BH⁵⁺ at a bond length of 0.4: a two-sided bound from Temple's inequality, and the terms that raise the lower bound

An electron moves around two fixed nuclei on the z axis: A, of charge 5, at z = −0.2, and B, of charge 1, at z = 0.2. The boron nucleus is A, not B. The electron's distances are a from A and b from B. E is the ground-state energy. In atomic units, without the constant Coulomb energy between A and B,
  H = −∇²/2 + V, with V = −5/a − 1/b.
The task is to bound E from both sides, without a basis set. Proved bounds are rounded outwards at each step, starting from unrounded values. The window and the final percentages come from the printed energies, and a number after “at most” is rounded up.

Use the prolate spheroidal coordinates λ = 5(a + b)/2 and μ = 5(a − b)/2, and let p = λ² − μ², so that λ ≥ 1, −1 ≤ μ ≤ 1 and V = 20μ/p − 30λ/p. The lowest state is unique and has no nodes, so it is a function of λ and μ. With Δ = ∇²,
  |∇λ|² = 25(λ² − 1)/p, |∇μ|² = 25(1 − μ²)/p, ∇λ·∇μ = 0, Δλ = 50λ/p, Δμ = −50μ/p.

Let E₁ be the next level among states of this form, or the start of their continuum if there is none. On these states (H − E)(H − E₁) ≥ 0, as no level lies between. For a trial state with mean ⟨H⟩ < E₁ and variance σ² = ⟨H²⟩ − ⟨H⟩², that gives
  ⟨H⟩ − σ²/(E₁ − ⟨H⟩) ≤ E ≤ ⟨H⟩ (Temple's inequality).
E₁ may be replaced by a proved lower bound that is still above ⟨H⟩, but not by a variational estimate, which is too high. So first bound E₁ from below.

Give the nuclei shares κ₁ and κ₂ of the kinetic energy, with κ₁ + κ₂ = 1. The two parts are hydrogen-like, with levels −25/(2κ₁n²) and −1/(2κ₂n²) for n ≥ 1. At the best split, these add up to −(5/n₁ + 1/n₂)²/2. By Weyl's inequality, n₁ = n₂ = 1 bounds the lowest level, and n₁ = 2, n₂ = 1 the second. This proves E₁ ≥ −6.125.

That argument ignores how much the two nuclei's lowest orbitals overlap. The Birman–Schwinger principle uses it. Let T = (k² − ∇²)/2. The eigenvalues of T⁻¹(1/a) are 1/(kn) for n ≥ 1, and the largest belongs to the Sturmian exp(−ka). So in the inner product ⟨f|T|g⟩,
  kT⁻¹(5/a + 1/b) ≤ 3 + (5Π₁ + Π₂)/2,
where Π₁ and Π₂ project on the two nuclei's Sturmians. Their overlap is O = (1 + w) exp(−w), with w = 0.4k, so the second largest eigenvalue of 5Π₁ + Π₂ is Λ = 3 − √(4 + 5O²). At most one level lies below −k²/2 if 3 + Λ/2 ≤ k. Iterate, working from unrounded values and rounding k up:
  k | O | Λ | 3 + Λ/2
  3.5 | 0.5918 | 0.6018 | 3.3009
  3.31 | 0.6183 | 0.5686 | 3.2843
  3.29 | 0.6212 | 0.5650 | 3.2825
The condition holds at k = 3.29, which proves E₁ ≥ −5.5.

The better of these is E₁ ≥ −5.5. Now take ψ = P exp(−S). For any function g,
  H(g exp(−S)) = (Wg + ∇S·∇g − Δg/2) exp(−S), with W = V + ΔS/2 − |∇S|²/2.
The variance is the mean square of Hψ/ψ − ⟨H⟩, the deviation of the local energy. Each round shows how much of it lies in a few regions, but chooses its term by scanning a fixed list of 19 terms for P and 3 for S. A constant in a denominator is tried at two values, and the better is used. Terms are ranked by the lower bound that they give. The best term, one of the next four, the one with the lowest ⟨H⟩ and a few drawn at random are shortlisted and optimized more thoroughly, and the best of them is kept. A large variational calculation, which is no part of the proof, is done first to set the regions and the constants, to measure gains and to judge when to stop.
The tables below are only computed. Those of the shortlists use unrounded values, and leave out near-ties with the best. For each state that is kept, P is optimized again after S is rounded, and ⟨H⟩ and σ² are enclosed by quadrature with rigorous error bounds.

Start with S = 1.06λ + 0.93μ and P = 1. The local energy is
  W = −14.045(λ² − 1)/p − 10.81125(1 − μ²)/p − 3.5λ/p − 3.25μ/p,
so its mean and variance follow from those of its terms, which are shown rounded:
  term | mean | covariances with the terms so far
  (λ² − 1)/p | 0.71605 | 0.05996
  (1 − μ²)/p | 0.28395 | −0.05996, 0.05996
  λ/p | 0.75901 | −0.0558, 0.0558, 0.2831
  μ/p | −0.26408 | 0.0157, −0.0157, −0.2357, 0.2737
Then ⟨H⟩ ≈ −14.92505 and σ² ≤ 0.691. Temple's correction is at most 0.691/9.42 ≤ 0.0734, which proves −14.9985 ≤ E ≤ −14.9250.

Round 1. Of five regions, which may overlap, those with the most variance are:
  region | probability | share of σ² | mean deviation there
  a < 0.1 | 8% | 8% | 0.23
  b < 0.2 | 4% | 73% | −2.2
  μ > 0.3 | 7% | 78% | −1.6
With S = αλ + βμ, some shortlisted terms for P have these values of ∇S·∇g − Δg/2:
  g = λμ²: (25λ(2μ² − 1) + 50βλ(μ − μ³) + 25αμ²(λ² − 1))/p
  g = λ³: (75(λ − 2λ³) + 75α(λ⁴ − λ²))/p
  g = μ²: (−25 + 50βμ + 75μ² − 50βμ³)/p
With all the parameters optimized again for each shortlisted term:
  term | its coefficient | ⟨H⟩ | σ² | lower bound
  λμ² in P | 0.046 | −14.93309 | 0.239 | −14.9584
  λ³ in P | no gain (meaning under about 1% of what is left to gain)
  μ² in S | −0.061 | −14.93618 | 0.0936 | −14.9461
  μ² in P | 0.064 | −14.93621 | 0.0872 | −14.9455
Keep μ² in P. Rounded, S = 1.05λ + 0.84μ and P = 1 + 0.065μ².
Then ⟨H⟩ ≈ −14.936202 and σ² ≤ 0.0875. Temple's correction is at most 0.0875/9.43 ≤ 0.00928, which proves −14.94549 ≤ E ≤ −14.93620.

Round 2. Of five regions, which may overlap, those with the most variance are:
  region | probability | share of σ² | mean deviation there
  a < 0.1 | 8% | 12% | −0.23
  b < 0.2 | 4% | 40% | 0.28
  μ > 0.3 | 8% | 36% | 0.16
With S = αλ + βμ, some shortlisted terms for P have these values of ∇S·∇g − Δg/2:
  g = μ: (25β(1 − μ²) + 25μ)/p
  g = 1/(3 + λ): (25α(1 − λ²)/(3 + λ)² + 25λ/(3 + λ)² + 25(1 − λ²)/(3 + λ)³)/p
  g = 1/λ: (25/λ³ + 25α/λ² − 25α)/p
With all the parameters optimized again for each shortlisted term:
  term | its coefficient | ⟨H⟩ | σ² | lower bound
  λ³ in P | −0.0010 | −14.936974 | 0.0738 | −14.94480
  μ in P | −0.24 | −14.936824 | 0.0280 | −14.93980
  1/(3 + λ) in P | −0.64 | −14.937500 | 0.0621 | −14.94408
  μ³ in S | −0.016 | −14.936846 | 0.0309 | −14.94012
  1/λ in P | −0.023 | −14.937501 | 0.0633 | −14.94421
Keep μ in P, although 1/λ in P gives a lower ⟨H⟩. Rounded, S = 1.049λ + 0.62μ and P = 1 + 0.104μ² − 0.24μ.
Then ⟨H⟩ ≈ −14.936883 and σ² ≤ 0.0276. Temple's correction is at most 0.0276/9.43 ≤ 0.00293, which proves −14.93982 ≤ E ≤ −14.93688.

Round 3. Of five regions, which may overlap, those with the most variance are:
  region | probability | share of σ² | mean deviation there
  a < 0.1 | 8% | 13% | −0.04
  λ > 3.01 | 9% | 43% | 0.35
  μ < −0.94 | 8% | 14% | −0.03
With S = αλ + βμ, some shortlisted terms for P have these values of ∇S·∇g − Δg/2:
  g = μ³: (75(2μ³ − μ) + 75β(μ² − μ⁴))/p
  g = 1/(1 + λ): (25α(1 − λ²)/(1 + λ)² + 25λ/(1 + λ)² + 25(1 − λ²)/(1 + λ)³)/p
  g = λμ⁴: (75λ(3μ⁴ − 2μ²) + 100βλ(μ³ − μ⁵) + 25αμ⁴(λ² − 1))/p
  g = λ²: (25 − 50αλ − 75λ² + 50αλ³)/p
With all the parameters optimized again for each shortlisted term:
  term | its coefficient | ⟨H⟩ | σ² | lower bound
  μ³ in P | no gain
  1/(1 + λ) in P | −0.12 | −14.938144 | 0.00583 | −14.93876
  μ² in S | −0.034 | −14.936786 | 0.0269 | −14.93964
  λμ⁴ in P | 0.0030 | −14.936854 | 0.0260 | −14.93961
  λ² in P | −0.0070 | −14.937937 | 0.00856 | −14.93884
Keep 1/(1 + λ) in P. Rounded, S = 1.07λ + 0.62μ and P = 1 + 0.099μ² − 0.223μ − 0.12/(1 + λ).
Then ⟨H⟩ ≈ −14.9381498 and σ² ≤ 0.00586. Temple's correction is at most 0.00586/9.43 ≤ 6.22×10⁻⁴, which proves −14.938772 ≤ E ≤ −14.938149.

Round 4. Of five regions, which may overlap, those with the most variance are:
  region | probability | share of σ² | mean deviation there
  b < 0.2 | 4% | 25% | 0.08
  λ > 3.01 | 9% | 17% | 0.10
  μ > 0.3 | 8% | 39% | 0.13
With S = αλ + βμ, some shortlisted terms for P have these values of ∇S·∇g − Δg/2:
  g = 1/(1 + λ − μ): (25(λ + μ)/(1 + λ − μ)² + 25α(1 − λ²)/(1 + λ − μ)² + 25β(1 − μ²)/(1 + λ − μ)² + 25(μ² − λ²)/(1 + λ − μ)³)/p
  g = μ⁴: (50(5μ⁴ − 3μ²) + 100β(μ³ − μ⁵))/p
  g = λ: (25α(λ² − 1) − 25λ)/p
With all the parameters optimized again for each shortlisted term:
  term | its coefficient | ⟨H⟩ | σ² | lower bound
  1/(1 + λ − μ) in P | 0.021 | −14.9382987 | 0.00296 | −14.938613
  μ⁴ in P | 0.0035 | −14.9381378 | 0.00417 | −14.938580
  λ in P | −0.025 | −14.9383119 | 0.00324 | −14.938655
  λμ⁴ in P | 0.0032 | −14.9381939 | 0.00329 | −14.938543
  μ³ in S | −0.054 | −14.9381415 | 0.00414 | −14.938580
Keep λμ⁴ in P, although λ in P gives a lower ⟨H⟩. Rounded, S = 1.072λ + 0.604μ and P = 1 + 0.099μ² − 0.238μ − 0.124/(1 + λ) + 0.003λμ⁴.
Then ⟨H⟩ ≈ −14.9381852 and σ² ≤ 0.00340. Temple's correction is at most 0.00340/9.43 ≤ 3.61×10⁻⁴, which proves −14.938547 ≤ E ≤ −14.938185.

Round 5. Of five regions, which may overlap, those with the most variance are:
  region | probability | share of σ² | mean deviation there
  b < 0.2 | 4% | 22% | 0.07
  λ > 3.01 | 9% | 21% | 0.077
  μ > 0.3 | 8% | 43% | 0.11
With S = αλ + βμ, some shortlisted terms for P have these values of ∇S·∇g − Δg/2:
  g = μ/λ: (25μ/λ³ + 25αμ/λ² + 25β/λ + 25μ/λ − 25αμ − 25βμ²/λ)/p
  g = λμ: (25αμ(λ² − 1) + 25βλ(1 − μ²))/p
With all the parameters optimized again for each shortlisted term:
  term | its coefficient | ⟨H⟩ | σ² | lower bound
  μ³ in S | −0.0079 | −14.9382909 | 0.00207 | −14.938510
  μ⁴ in S | no gain
  μ/λ in P | 0.0065 | −14.9383221 | 0.00119 | −14.938448
  λ² in P | −0.0029 | −14.9383401 | 0.00128 | −14.938476
  λμ in P | −0.0075 | −14.9382943 | 0.00148 | −14.938451
Keep μ/λ in P, although λ² in P gives a lower ⟨H⟩. Rounded, S = 1.072λ + 0.61μ and P = 1 + 0.0975μ² − 0.243μ − 0.113/(1 + λ) + 0.003λμ⁴ + 0.0065μ/λ.
Then ⟨H⟩ ≈ −14.9383238 and σ² ≤ 0.00119. Temple's correction is at most 0.00119/9.43 ≤ 1.27×10⁻⁴, which proves −14.938451 ≤ E ≤ −14.938323.

Round 6. Of five regions, which may overlap, those with the most variance are:
  region | probability | share of σ² | mean deviation there
  λ > 3.01 | 9% | 50% | 0.071
  μ < −0.94 | 8% | 17% | 0.028
  μ > 0.3 | 8% | 17% | 0.027
With S = αλ + βμ, some shortlisted terms for P have these values of ∇S·∇g − Δg/2:
  g = μ²/λ: (−25/λ + 25μ²/λ³ + 25αμ²/λ² + 50βμ/λ + 75μ²/λ − 25αμ² − 50βμ³/λ)/p
With all the parameters optimized again for each shortlisted term:
  term | its coefficient | ⟨H⟩ | σ² | lower bound
  μ²/λ in P | 0.0021 | −14.9383276 | 0.00107 | −14.938441
  λ² in P | −0.0017 | −14.9383676 | 5.92×10⁻⁴ | −14.938430
  λ³ in P | −0.00026 | −14.9383667 | 5.83×10⁻⁴ | −14.938428
  1/λ in P | 0.018 | −14.9383578 | 5.77×10⁻⁴ | −14.938419
Keep 1/λ in P, although λ² in P gives a lower ⟨H⟩. Rounded, S = 1.078λ + 0.61μ and P = 1 + 0.0947μ² − 0.238μ − 0.202/(1 + λ) + 0.0029λμ⁴ + 0.0085μ/λ + 0.019/λ.
Then ⟨H⟩ ≈ −14.93835877 and σ² ≤ 5.73×10⁻⁴. Temple's correction is at most 5.73×10⁻⁴/9.43 ≤ 6.08×10⁻⁵, which proves −14.9384196 ≤ E ≤ −14.9383587.
The last table's best bound is within the search's tolerance of the large calculation's E, so stop here.

The window is 6.1×10⁻⁵ wide, at most 4.1×10⁻⁶ of the binding energy below the continuum at 0. The large variational calculation gives E ≈ −14.9383842 and E₁ ≤ −4.7 (computed). So 58% of the window lies below E, and a better bound on E₁ could cut Temple's correction by at most 8%.